A relativistic kinetic energy with a cubic-plus-quartic potential in three dimensions

(a) A particle in three dimensions has H = √(p² + M²) + V with M = 1/2 and V = r⁴/2 + r³/2 (ħ = c = 1). Enclose its lowest energy E₀.
(b) Enclose its lowest energy E₀ with angular momentum ℓ = 1. The rest is as in (a).
(c) Enclose its lowest energy E₀ with angular momentum ℓ = 3. The rest is as in (a).

Bounds are rounded outwards (lower ones down, upper ones up), and Kato's constant is rounded down. Gaps and percentages come from the rounded numbers as printed.

(a) As e^(−t|p|) preserves positivity, Barta's |p| ≥ (|p|φ)/φ holds for φ > 0. On the Poisson kernel b(b² + r²)^(−2), and on its integral over b, |p| acts as −∂/∂b. By Cauchy–Schwarz, √(p² + M²) ≥ k|p| + M√(1 − k²) for 0 ≤ k ≤ 1.

Kato's inequality has the constant 2/π > 5/8 here, so |p| ≥ (5/8)/r. With k = 12/13 and U = V + (12/13)((5/8)/r),
  r(U − 88/81) = r⁵/2 + r⁴/2 − 88r/81 + 15/26 = (r − 2/3)²(r³/2 + 7r²/6 + 4r/3 + 34/27) + 109/6318 ≥ 0
so E₀ ≥ 88/81 + 5/26 = 2693/2106 > 1.27.

φ = (1 + r²)^(−1) gives |p| ≥ 2/(1 + r²). With k = 12/13 and U = V + (12/13)(2/(1 + r²)),
  (r² + 1)(U − 3/2) = r⁶/2 + r⁵/2 + r⁴/2 + r³/2 − 3r²/2 + 9/26 = (r − 2/3)²(r⁴/2 + 7r³/6 + 11r²/6 + 243r/104 + 81/104) + 251r³/2808 + 61r²/2808 ≥ 0
so E₀ ≥ 3/2 + 5/26 = 22/13 > 1.69.

φ = (16/9 + r²)^(−2) gives |p| ≥ (4 − 3r²/4)/(16/9 + r²). With k = 24/25 and U = V + (24/25)((4 − 3r²/4)/(16/9 + r²)),
  (9r² + 16)(U − 91/50) = 9r⁶/2 + 9r⁵/2 + 8r⁴ + 8r³ − 1143r²/50 + 136/25 = r(r − 2/3)²(9r³/2 + 21r²/2 + 20r + 30) + (1250/153)(r − 102/125)² + 69r²/850 ≥ 0
so E₀ ≥ 91/50 + 7/50 = 49/25 = 1.96.

Upper bound. The state ψ = e^(−a²r²/2) has ⟨H⟩ ≤ √(3a²/2 + 1/4) + 15/(8a⁴) + 2/(√π·a³), by concavity of the root. That is least near a = 1.61, and a = 5/3 gives E₀ ≤ √159/6 + 243/1000 + 54/(125√π) < 2.59.

So 1.96 ≤ E₀ ≤ 2.59, a gap of 32% of the height above M + min V (1.94). Numerically (uncertified) E₀ ≈ 2.442. On the same scale the lower bounds 1.27, 1.69 and 1.96 miss it by 60%, 39% and 25%, and the upper by 7.6%.

(b) Writing ψ = rYf(r), with Y a spherical harmonic, makes f a radial function in 5 dimensions, on which |p| acts as it does there. On the Poisson kernel b(b² + r²)^(−3), and on its integral over b, |p| acts as −∂/∂b.

Kato's inequality has the constant π/2 > 25/16 here, so |p| ≥ (25/16)/r. With k = 24/25 and U = V + (24/25)((25/16)/r),
  r(U − 9/4) = r⁵/2 + r⁴/2 − 9r/4 + 3/2 = (r − 5/6)²(r³/2 + 4r²/3 + 15r/8 + 54/25) + 211r²/5400 + 23r/480 ≥ 0
so E₀ ≥ 9/4 + 7/50 = 239/100 = 2.39.

φ = (49/100 + r²)^(−2) gives |p| ≥ (14/5)/(49/100 + r²). With k = 24/25 and U = V + (24/25)((14/5)/(49/100 + r²)),
  (100r² + 49)(U − 68/25) = 50r⁶ + 50r⁵ + 49r⁴/2 + 49r³/2 − 272r² + 3388/25 = (r − 9/10)²(50r⁴ + 140r³ + 236r² + 3359r/10 + 6273/50) + 16(r − 29/20)² + 149r/1000 + 1287/5000 ≥ 0
so E₀ ≥ 68/25 + 7/50 = 143/50 = 2.86.

φ = (16/9 + r²)^(−3) gives |p| ≥ (20/3 − 3r²/4)/(16/9 + r²). With k = 24/25 and U = V + (24/25)((20/3 − 3r²/4)/(16/9 + r²)),
  (9r² + 16)(U − 23/8) = 9r⁶/2 + 9r⁵/2 + 8r⁴ + 8r³ − 6471r²/200 + 58/5 = (r − 5/6)²(9r⁴/2 + 12r³ + 199r²/8 + 25056r/625 + 2088/125) + 5177r³/5000 + 17377r²/36000 ≥ 0
so E₀ ≥ 23/8 + 7/50 = 603/200 > 3.01.

Upper bound. The state f = e^(−a²r²/2) has ⟨H⟩ ≤ √(5a²/2 + 1/4) + 35/(8a⁴) + 4/(√π·a³), by concavity of the root. That is least near a = 1.80, and a = 7/4 gives E₀ ≤ √506/8 + 160/343 + 256/(343√π) < 3.70.

So 3.01 ≤ E₀ ≤ 3.70, a gap of 23% of the height above M + min V (3.06). Numerically (uncertified) E₀ ≈ 3.558. On the same scale the lower bounds 2.39, 2.86 and 3.01 miss it by 38%, 23% and 18%, and the upper by 4.6%.

(c) Writing ψ = r³Yf(r), with Y a spherical harmonic, makes f a radial function in 9 dimensions, on which |p| acts as it does there. On the Poisson kernel b(b² + r²)^(−5), and on its integral over b, |p| acts as −∂/∂b.

Kato's inequality has the constant 9π/8 > 7/2 here, so |p| ≥ (7/2)/r. With k = 24/25 and U = V + (24/25)((7/2)/r),
  r(U − 13/3) = r⁵/2 + r⁴/2 − 13r/3 + 84/25 = (r − 1)²(r³/2 + 3r²/2 + 5r/2 + 311/96) + (25/96)(r − 17/25)² ≥ 0
so E₀ ≥ 13/3 + 7/50 = 671/150 > 4.47.

φ = (1 + r²)^(−4) gives |p| ≥ 8/(1 + r²). With k = 24/25 and U = V + (24/25)(8/(1 + r²)),
  (r² + 1)(U − 24/5) = r⁶/2 + r⁵/2 + r⁴/2 + r³/2 − 24r²/5 + 72/25 = (r − 1)²(r⁴/2 + 3r³/2 + 3r² + 5r + 43/40) + (9/8)(r − 19/15)² ≥ 0
so E₀ ≥ 24/5 + 7/50 = 247/50 = 4.94.

φ = (16/9 + r²)^(−5) gives |p| ≥ (12 − 3r²/4)/(16/9 + r²). With k = 24/25 and U = V + (24/25)((12 − 3r²/4)/(16/9 + r²)),
  (9r² + 16)(U − 122/25) = 9r⁶/2 + 9r⁵/2 + 8r⁴ + 8r³ − 252r²/5 + 128/5 = (r − 1)²(9r⁴/2 + 27r³/2 + 61r²/2 + 111r/2 + 199/80) + (2209/80)(r − 43/47)² ≥ 0
so E₀ ≥ 122/25 + 7/50 = 251/50 = 5.02.

Upper bound. The state f = e^(−a²r²/2) has ⟨H⟩ ≤ √(9a²/2 + 1/4) + 99/(8a⁴) + 64/(7√π·a³), by concavity of the root. That is least near a = 2.08, and a = 2 gives E₀ ≤ √73/2 + 99/128 + 8/(7√π) < 5.70.

So 5.02 ≤ E₀ ≤ 5.70, a gap of 13% of the height above M + min V (5.05). Numerically (uncertified) E₀ ≈ 5.553. On the same scale the lower bounds 4.47, 4.94 and 5.02 miss it by 21%, 12% and 11%, and the upper by 2.9%.